An off-centre donor in a parabolic wire and a parallel magnetic field

The confinement has ω_x = 1 and ω_y = 1, and B = 1 lies along z. In effective atomic units and without spin, H = ½(p + A)² + ½(x − 1)² + ½y² − 1/r, with A = (−½y, ½x, 0). Enclose E, the lowest level with even parity under z → −z, in the 3D continuum.

Bounds, including intermediate ones, are rounded outwards (lower ones down, upper ones up). Gaps and percentages come from the printed numbers.

Expanded, H = H₀ − 1/r with H₀ = ½p² + 0.625ρ² − x + ½L_z + 0.5, where ρ² = x² + y². Its normal modes have Ω⁴ − 3Ω² + 1 = 0, or Ω = 0.6180 and 1.618, and motion along z is free. So its spectrum in the sector starts at E₀ ≈ 1.118.

By the diamagnetic inequality, 0.35(p + A)² − 1/r ≥ −0.5/0.7. The rest of H is at least 0.5678, so E ≥ −0.1465. Giving 0.26p² to the attraction puts its level n = 1 at −0.5/0.52. Then H₀ − 0.26p² has Ω⁴ − 1.7Ω² + 0.1225 = 0, or Ω = 0.27460 and 1.2746; and a classical minimum of −13/70, so it's at least 0.5888. Together, E ≥ −0.3728. From above, the trial function e^(−λr) with nℓ, m = 1s, 0 has ⟨H⟩ = 0.5λ² − λ + 0.5 + 1.25/λ², and λ = 1.6 gives E ≤ 0.6683.

To prove E ≥ ε, show that H − ε has no negative eigenvalue. For a share t of the kinetic energy, write H − ε = [t(p² + λ²)/2 − 1/r] + W. The bracket is diagonal in the Sturmians, which are Coulomb functions with the common exponent λ and ⟨1/r⟩ = 1. Its entries are tλn − 1, with n = radial nodes + ℓ + 1, so only the first few are negative. If W ≥ 0, then W ≥ WP(PWP)⁻¹PW for any projector P (Aronszajn), and with P on a few Sturmians that leaves a finite matrix. For one function φ, with w = ⟨s, Wφ⟩ on each Sturmian s, the determinant changes sign, so that one negative eigenvalue is lifted, if ⟨φ, Wφ⟩ + Σw²/(tλn − 1) < 0. Sturmians left out of a table have w = 0.

Take t = 0.34, λ = 2 and ε = 0.15. Then H₀ − 0.17p² has Ω⁴ − 2.15Ω² + 0.330625 = 0, or Ω = 0.40830 and 1.4083; and a classical minimum of −17/230, so it's at least 0.83438. That is at least ε + tλ²/2 = 0.83, so W ≥ 0. For the single Sturmian φ with nℓ, m = 1s, 0, which L_z annihilates,
  Wφ = [1.32/r − 1.65 + 0.625ρ² − x]φ.
The table has each operator's element between s and φ at λ = 1. By scaling, w is their sum with the weights −1.65/2 = −0.825, 0.625/2³ = 0.078125 and −1/2² = −0.25, plus 1.32 for s = φ.
s (nℓ, m) | overlap | ρ² | x | w | tλn − 1 | w²/(tλn − 1)
1s, 0 | 1 | 2 | 0 | 0.65125 | −0.32 | −1.3254
2s, 0 | −√2/2 | −3√2 | 0 | 0.25191 | 0.36 | 0.17627
2p, 1 | 0 | 0 | −1 | 0.25000 | 0.36 | 0.17361
2p, −1 | 0 | 0 | 1 | −0.25000 | 0.36 | 0.17361
3s, 0 | 0 | 2√3 | 0 | 0.27063 | 1.04 | 0.070424
3p, 1 | 0 | 0 | 1/2 | −0.12500 | 1.04 | 0.015024
3p, −1 | 0 | 0 | −1/2 | 0.12500 | 1.04 | 0.015024
3d, 0 | 0 | −√6 | 0 | −0.19137 | 1.04 | 0.035214
4s, 0 | 0 | −1 | 0 | −0.078125 | 1.72 | 0.00355
4d, 0 | 0 | 1 | 0 | 0.078125 | 1.72 | 0.00355
The last column and ⟨φ, Wφ⟩ = 0.65125 add up to −0.0079 < 0. That lifts the bracket's only negative entry, so E ≥ 0.15.

Now P takes all Sturmians with n ≤ N. The upper bound is Rayleigh–Ritz's in the same shells, with its own λ, and both are checked in interval arithmetic.
N | functions | λ | t | lower | upper | gap/binding | seconds, given λ
1 | 1 | 2 | 0.34 | 0.15 | 0.67 | 0.65 | 0.03
2 | 4 | 2.4 | 0.24 | 0.221 | 0.43 | 0.26 | 0.03
3 | 10 | 2.4 | 0.23 | 0.275 | 0.356 | 0.10 | 0.02
5 | 35 | 2.4 | 0.22 | 0.3052 | 0.3186 | 0.017 | 0.04
7 | 84 | 3 | 0.154 | 0.3114 | 0.31380 | 0.0030 | 0.2
10 | 220 | 3 | 0.153 | 0.31279 | 0.312972 | 2.3e-4 | 0.6
14 | 560 | 3 | 0.153 | 0.3129017 | 0.3129098 | 1.0e-5 | 5
With E₀ ≈ 1.11803399, the binding energy obeys 0.8051241 ≤ E₀ − E ≤ 0.8051323, and relative gaps use its lower end. The earlier lower bounds fall short of the best upper one by 57% (diamagnetic inequality), 85% (shared kinetic energy) and 20% (one-function projection). For a host like ZnO (mass 0.27, permittivity 8) the energy unit is 115 meV, so this level lies about 92.6 meV below E₀ at 268 T.

Perturbation theory from −1/2 adds 1.75 at first order, and −1075/192 (ℓ = 0), −2.25 (ℓ = 1) and −125/96 (ℓ = 2) at second order. Its total, −7.90, is below the best lower bound by 1020% of the binding energy.

Keeping only the lowest angular momenta, at N = 10 and the same λ, with t searched afresh:
max ℓ | its weight in ψ at N = 14 (uncertified) | lower | upper
0 | 0.7843 | 0.12 | 0.60
1 | 0.1680 | 0.269 | 0.377
2 | 0.0330 | 0.297 | 0.338
3 | 0.0109 | 0.3082 | 0.3203
4 | 0.0023 | 0.3107 | 0.3162

The best Ritz function's moments (uncertified), with the first trial's in brackets, are ⟨1/r⟩ ≈ 1.18 (1.60), ⟨x²⟩ ≈ 0.705 (0.391), ⟨y²⟩ ≈ 0.340 (0.391), ⟨z²⟩ ≈ 0.765 (0.391), ⟨x⟩ ≈ 0.549 (0) and ⟨L_z⟩ ≈ −0.157 (0).

Varying the offset, which leaves E₀ the same:
offset | binding at least | at most
0.1 | 1.05619 | 1.05620
0.6 | 0.96154 | 0.96155
1 | 0.80512 | 0.80514
1.3 | 0.66483 | 0.66502